CH⁶⁺ at a bond length of 0.6, lowest π state: a short moment bootstrap, with its complete proof

An electron moves around two fixed nuclei on the z axis: A, of charge 6, at z = −0.3, and B, of charge 1, at z = 0.3. Its distances are a from A and b from B. E is the lowest level with angular momentum 1 about the z axis. In atomic units, without the constant Coulomb energy between A and B,
  H = −∇²/2 + V, with V = −6/a − 1/b.
A large variational calculation gives a computed E, which guides the searches but is not used in the proofs. The task is to bound E from both sides without a basis set, by a proof that can be checked by hand.

The configurations are |a − b| ≤ 0.6 ≤ a + b. Let c = (a² + b² − 0.36)/(2ab), the cosine of the angle between the directions to A and B. The lowest state is unique and has no nodes beyond those that its symmetry forces, so it is χ times a function of a and b, where χ = x + iy. As ∇²χ = 0, ∇²(χf) = χΔf, where Δf = ∇²f + 2∇χ·∇f/χ. Then
  |∇a|² = 1, |∇b|² = 1, ∇a·∇b = c, Δa = 4/a, Δb = 4/b.

Let ψ be the lowest state, ⟨X⟩ the mean of X with weight |ψ|², and g = ∇ ln(ψ/χ). For any function f, ⟨f(H − E)⟩ = 0, which after integrating by parts reads
  ⟨f|g|²/2 + f(V − E) − Δf/4⟩ = 0.
For any vector field Y, integrating by parts gives
  ⟨Y·g + div Y/2⟩ = 0,
where div includes the weight |χ|², so that div(h∇v) = ∇h·∇v + hΔv. Here Y and ∇f must stay bounded near the charges, have no jumps, and grow at most like a power, so that no boundary term is left. The bootstrap keeps a few of these identities, forgets that they come from a wave function, and allows any probability distribution of the configuration and of g that satisfies them. The bound is the lowest energy of any allowed distribution. An identity that this distribution already satisfies can't improve it alone. One that it violates may not either, if other distributions tie with it. To prove a bound, add the identities with multipliers, so that f and Y become sums. Completing the square in g gives
  ⟨f(V − E) − Δf/4 + div Y/2 − |Y|²/(2f)⟩ ≤ 0, provided that f ≥ 0.
So if the function in these brackets is nowhere negative with E₀ in place of E, then (E − E₀)⟨f⟩ ≥ 0, and E ≥ E₀. “Proved” means that this was verified rigorously for all configurations by Bernstein subdivision. Proved bounds are rounded outwards, the window comes from the printed bounds, and its percentage is rounded up. Limits are for ε → 0⁺, and a vanishing probability can still add to a mean that is large there. The distributions are rounded, so they meet even the kept identities only to within about 3% of their terms.

Each round scans a list of 18 simple identities for single additions, taking each f with its matching Y. It also looks for groups, by adding all the identities up to some degree and, if they gain, dropping the least useful in turn. It sets aside additions that gain too little, are numerically doubtful, or would bring more than 6 new identities or 12 in all. Of the rest it keeps the one with the largest estimate of ln(old gap/new gap)/(n + 1), even if another has a better bound. Here n is the number of identities added, and the gap is to the computed E. Any other additions shown are picked afterwards, and only if their bounds are worse and don't nearly tie. The tests on the distributions also come afterwards, and play no part in the choice.

Start with (1), (2) and (3):
  (1) f = 1: ⟨|g|²⟩/2 − 6⟨1/a⟩ − ⟨1/b⟩ − E = 0.
  (2) Y = ∇a: ⟨∇a·g⟩ + 2⟨1/a⟩ = 0.
  (3) Y = ∇b: ⟨∇b·g⟩ + 2⟨1/b⟩ = 0.
With f = 1 and Y = 3∇a + 0.5∇b, E ≥ −6.13 is proved.
The allowed distribution with the lowest energy is about this one (computed), which no wave function has:
  probability 1 at a = 1, b = 1.6 (on the axis, on the side of A), with g = −3∇a − 0.5∇b
  probability 1.1ε at a = 0.6 + ε, b = ε (at B), with g = −3∇a − 0.5∇b
  probability 0.75ε at a = ε, b = 0.6 + ε (at A), with g = −3∇a − 0.5∇b

Round 1. Some of the candidate identities, tested on this distribution with E = −6.13:
  (4) f = b: ⟨b|g|²⟩/2 − ⟨1/b⟩ − 1 − 6⟨b/a⟩ − E⟨b⟩ = 0.
    Here the left side is 9.8 − 1.7 − 1.0 − 12.3 + 9.8 ≈ 4.6.
  (5) Y = b∇a: ⟨b∇a·g⟩ + 2⟨b/a⟩ + ⟨c⟩/2 = 0.
    Here the left side is −5.60 + 4.10 + 0.50 ≈ −1.00.
  (6) Y = b∇b: ⟨b∇b·g⟩ + 5/2 = 0.
    Here the left side is −5.60 + 2.50 ≈ −3.10.
  (7) f = ab: ⟨ab|g|²⟩/2 − ⟨a/b⟩ − ⟨b/a⟩ − ⟨a⟩ − 6⟨b⟩ − ⟨c⟩/2 − E⟨ab⟩ = 0.
    Here the left side is 9.80 − 1.29 − 2.05 − 1.00 − 9.60 − 0.50 + 9.81 ≈ 5.17.
  (8) Y = ab∇a: ⟨ab∇a·g⟩ + 5⟨b⟩/2 + ⟨ac⟩/2 = 0.
    Here the left side is −5.60 + 4.00 + 0.50 ≈ −1.10.
  (9) Y = ab∇b: ⟨ab∇b·g⟩ + 5⟨a⟩/2 + ⟨bc⟩/2 = 0.
    Here the left side is −5.60 + 2.50 + 0.80 ≈ −2.30.
  (10) f = b²: ⟨b²|g|²⟩/2 − 5/2 − 6⟨b²/a⟩ − ⟨b⟩ − E⟨b²⟩ = 0.
    Here the left side is 15.7 − 2.5 − 17.0 − 1.6 + 15.7 ≈ 10.3.
  (11) Y = b²∇a: ⟨b²∇a·g⟩ + 2⟨b²/a⟩ + ⟨bc⟩ = 0.
    Here the left side is −8.96 + 5.66 + 1.60 ≈ −1.70.
  (12) Y = b²∇b: ⟨b²∇b·g⟩ + 3⟨b⟩ = 0.
    Here the left side is −8.96 + 4.80 ≈ −4.16.
  (13) Y = a∇a: ⟨a∇a·g⟩ + 5/2 = 0.
    Here the left side is −3.50 + 2.50 ≈ −1.00.
Adding identities to those kept so far would give (computed):
  (4), (5) and (6): E ≥ −6.09
  (7), (8) and (9): no gain (meaning under about 1% of what is left to gain)
  (10), (11) and (12): E ≥ −6.12
  (4), (5) and (13): E ≥ −5.75
Keep (4), (5) and (13). Leaving one of them out would give, for example (computed):
  (4) and (5) alone: no gain
  (4) and (13) alone: no gain
With none left out, the optimum is near f = 1 + 1.27b and Y = (2.5 − 0.368a + 4.67b)∇a + 1.29∇b.
The search goes on, and adds identities in three more rounds. A short proof is then sought for each round in turn, from the last back, and this is the latest round that gives one. The best bound proved along the way, by Bernstein subdivision, is E ≥ −5.6858, with f = 1 − 0.264a + 0.2785b + 0.01b² and Y = (2.5726 − a + 1.43b + 0.07ab − 0.14b²)∇a + (0.5998 − 0.18b + 0.04b²)∇b.

No short proof is found for E₀ = −5.76, so settle for E₀ = −5.78. Try larger and larger scales for the multipliers, rounding them to whole numbers one at a time and optimizing the rest again. The shortest proof found has f = 25 + 32b and Y = (63 − 9a + 116b)∇a + 33∇b. Then
  Δf = 128/b
  div Y = 252/a + 132/b − 45 + 464b/a + 116c
  |Y|² = (63 − 9a + 116b)² + 1089 + 66c(63 − 9a + 116b)
  U = f(V − E₀) − Δf/4 + div Y/2 = −24/a + 9/b + 90 + 40b/a + 184.96b + 58c
No term of f is negative, so it remains to show that 2fU ≥ |Y|². Multiply by D = 25ab, which is positive:
  2DU = −522 + 450a − 1200b + 1450a² + 4500ab + 3450b² + 9248ab²
  D|Y|² = −18711 + 2673a − 34452b + 51975a² + 126450ab + 51975b² − 7425a³ + 67350a²b + 357975ab² + 95700b³ + 2025a³b − 52200a²b² + 336400ab³
  N = D(2fU − |Y|²) = 5661 + 8577a − 12252b − 15725a² + 450ab − 4125b² + 7425a³ − 20950a²b + 17225ab² + 14700b³ − 2025a³b + 52200a²b² − 40464ab³
Put a = 3v/5 + w and b = 3/5 − 3v/5 + w, with 0 ≤ v ≤ 1 and w ≥ 0. Then
  N = 4580.2656v + 4981.776w + 12748.7232v² − 38205.6vw − 9749.12w² − 22850.6832v³ + 27594.072v²w + 43098.12vw² + 6989.8w³ + 12271.6944v⁴ − 16605.648v³w − 37584v²w² + 46126.8vw³ + 9711w⁴
Rounding each coefficient down gives N ≥ 10Q, where
  Q = 458v + 498w + 1270v² − 3830vw − 975w² − 2290v³ + 2750v²w + 4300vw² + 698w³ + 1220v⁴ − 1670v³w − 3760v²w² + 4610vw³ + 971w⁴
    Its terms come closest to cancelling near v = 1, w = 0.39, so try simple squares, including some that are small there, and choose among them by linear programming:
    = 50v(1 + 2v + 23w)(2w − v)² + v(1 − 3w)²(912 + 97v)/2 + w(112 + 71w)(2 − 5w)²/2 + 2v²(1 − v)(50 + 800w + 137vw) + 2(1 − v)²(560v² + w²) + 547w(1 − v)⁴/2 + 2v + w/2 + 3v²/2 + w² + 8w³ + 3v²w²/2 + 10vw³ + 167w⁴/2 + v⁴w/2
In the final forms, every term is a product of squares and of factors that are nonnegative in the allowed ranges, so N ≥ 0 everywhere, and E ≥ −5.78.

For an upper bound, try ψ = χP exp(−S), with S = α(a + b) and P a polynomial. With the parameters optimized (computed), a constant polynomial gives −5.192. Add up to three more terms, one at a time, for as long as each closes at least 5% of the gap to the computed E and leaves the working short.
For the first of them, 13 candidates are tried. The best, and a few of those that do clearly worse, would give:
  b²: −5.602
  (a − b)²: −5.196
  b³: −5.615
Keep b³.
The other 12 are tried for the next term, and are listed in the same way:
  b: −5.644
  a²: −5.616
  ab: −5.616
  a⁴: −5.615
Keep b.
The other 11 are tried for the next term, and are listed in the same way:
  ab: −5.665
  b⁴: −5.662
  a³: −5.651
  b²: −5.652
Keep ab.

Take S = 12(a + b)/5 and P = 3 + 13b³ + 16b − 11ab. By the variational principle E ≤ ⟨WP² + |∇P|²/2⟩/⟨P²⟩, where ⟨X⟩ is now the mean of X with weight |χ|² exp(−2S). Here
  W = V + ΔS/2 − |∇S|²/2 = −6/(5a) + 19/(5b) − 144(1 + c)/25
  P² = 9 + 96b − 66ab + 256b² − 352ab² + 78b³ + 121a²b² + 416b⁴ − 286ab⁴ + 169b⁶
  |∇P|²/2 = 128 − 176a + 121a²/2 + 1369b²/2 − 176bc − 429ab² + 121abc + 1521b⁴/2 − 429b³c
Put a = 0.3(λ + μ) and b = 0.3(λ − μ). The volume element times |χ|² is proportional to (1 − μ²)(λ² − 1)(λ² − μ²), with μ from −1 to 1 and λ from 1 to ∞. Every integrand is then a polynomial times exp(−kλ), and the integrals Aₙ of λⁿ exp(−kλ) obey Aₙ = A₀ + nAₙ₋₁/k.
With the exact means, ⟨P²⟩ ≈ 245.13 and ⟨WP² + |∇P|²/2⟩ ≈ −1388.7, which proves E ≤ −5.665.

Together, −5.78 ≤ E ≤ −5.665, a window of 0.115. The continuum for this symmetry starts at 0, so the state is bound, and the window is at most 2.1% of its binding energy.